Random springs in a harmonic trellis lattice: the zero-point energy

Atoms of mass 1 on the infinite trellis lattice (the 3.3.3.4.4 tiling, of ladders joined by zigzag bonds) have one displacement x each. A site has 2 leg bonds, 1 rung bond and 2 zigzag bonds. A bond costs ½K(x_i − x_j)², with K = 1 (leg), 2 (rung) and 1 (zigzag), and each site has a tether x². Independently, with probability 1/5, each rung bond has its stiffness multiplied by 1/4.
Bound the quantum ground-state energy per atom, e, with ħ = 1.

Bounds and ranges, including those in percent, are rounded outwards (lower ends down, upper ends up). Gaps and other percentages come from the printed bounds.

Let ξ = 1 or 1/4 be the factor on a rung bond's stiffness, so that ξ_k = ⟨ξᵏ⟩ = 0.85, 13/16, 0.803125, 205/256. With D the force-constant matrix in mass-weighted coordinates, e = ½ tr √D per atom. This is 1.388423 to 1.388424 if every ξ = 1, and 1.255164 to 1.255165 if every ξ = 1/4. It is jointly concave in the ξ's and, as a trace norm, jointly convex in their square roots. By Jensen's inequality, the uniform crystal with ξ = 0.85 gives e ≤ 1.36378, and that with ξ = 0.81 = ⟨√ξ⟩² gives e ≥ 1.35705. Raising one ξ lowers D^(−1/2), and with it the slope of e in any other, so e is also concave in the probability. Two pure domains thus give e ≥ 4/5 × 1.388423 + 1/5 × 1.255164 ≥ 1.36177.

At most μ₀ = 1 mode per atom can have ω > 0. The moments μ_k = tr Dᵏ per atom are sums over closed walks on the springs. Staying on one has the weight K(1/m_i + 1/m_j), and stepping to another at the same atom ±K/m (a tether is a spring with one end fixed). Using one rung bond j times brings a factor ξ_j:
μ₁ = 6 + 2ξ₁ = 7.7
μ₂ = 40 + 24ξ₁ + 8ξ₂ = 66.9
μ₃ = 282 + 240ξ₁ + 144ξ₂ + 32ξ₃ = 628.7
μ₄ = 2052 + 2256ξ₁ + 1856ξ₂ + 48ξ₁² + 768ξ₃ + 128ξ₄ = 6231.58

Now 2e sums ω over the modes, and μ_k sums ω²ᵏ. By Hölder's inequality, e ≤ ½√(μ₀μ₁) ≤ 1.3875 and e ≥ ½√(μ₁³/μ₂) ≥ 1.3061. Polynomials that are nonnegative for ω ≥ 0 and have no odd power beyond ω, summed over the modes, do better:
(ω − 2)²(ω − 3)²(ω² + 10ω + 31) = ω⁶ − 32ω⁴ + 583ω² − 1500ω + 1116 ≥ 0, so 3000e ≤ 1116μ₀ + 583μ₁ − 32μ₂ + μ₃, or e ≤ 1.3644.
ω(ω − 3)⁴(ω³ + 12ω² + 52.2ω + 86.4) = ω⁸ − 37.8ω⁶ + 567ω⁴ − 5103ω² + 6998.4ω ≥ 0, so 13996.8e ≥ 5103μ₁ − 567μ₂ + 37.8μ₃ − μ₄, or e ≥ 1.3498.

Such polynomials with n double roots need the moments up to μ_2n, and the best roots are Gauss nodes. The moments are exact, from an expansion in the fluctuations of ξ with the listed number of terms.
n | μ_2n/μ_(2n−1) | terms | e ≥ | e ≤ | gap/upper bound | seconds from n − 1 to n
2 | 9.91 | 34 | 1.3545 | 1.3635 | 0.66% | 0.002
3 | 10.6 | 117 | 1.36082 | 1.36200 | 0.087% | 0.002
4 | 11.0 | 371 | 1.361687 | 1.361879 | 0.014% | 0.003
5 | 11.2 | 1114 | 1.361836 | 1.361866 | 0.0022% | 0.006
6 | 11.4 | 3259 | 1.361858 | 1.361864 | 0.00044% | 0.01
In all, 1.361858 ≤ e ≤ 1.361864.

The random mixture lies 0.006% to 0.007% above two pure domains. At other probabilities, with n = 11:
probability | μ₁ | μ₂ | e ≥ | e ≤ | excess over domains
0.1 | 7.85 | 69.45 | 1.375148 | 1.375149 | 0.003% to 0.004%
0.25 | 7.625 | 65.625 | 1.355216 | 1.355217 | 0.007% to 0.009%
0.5 | 7.25 | 59.25 | 1.321939 | 1.321940 | 0.010% to 0.012%
0.75 | 6.875 | 52.875 | 1.288589 | 1.288590 | 0.008% to 0.009%
0.9 | 6.65 | 49.05 | 1.268543 | 1.268544 | 0.004% to 0.005%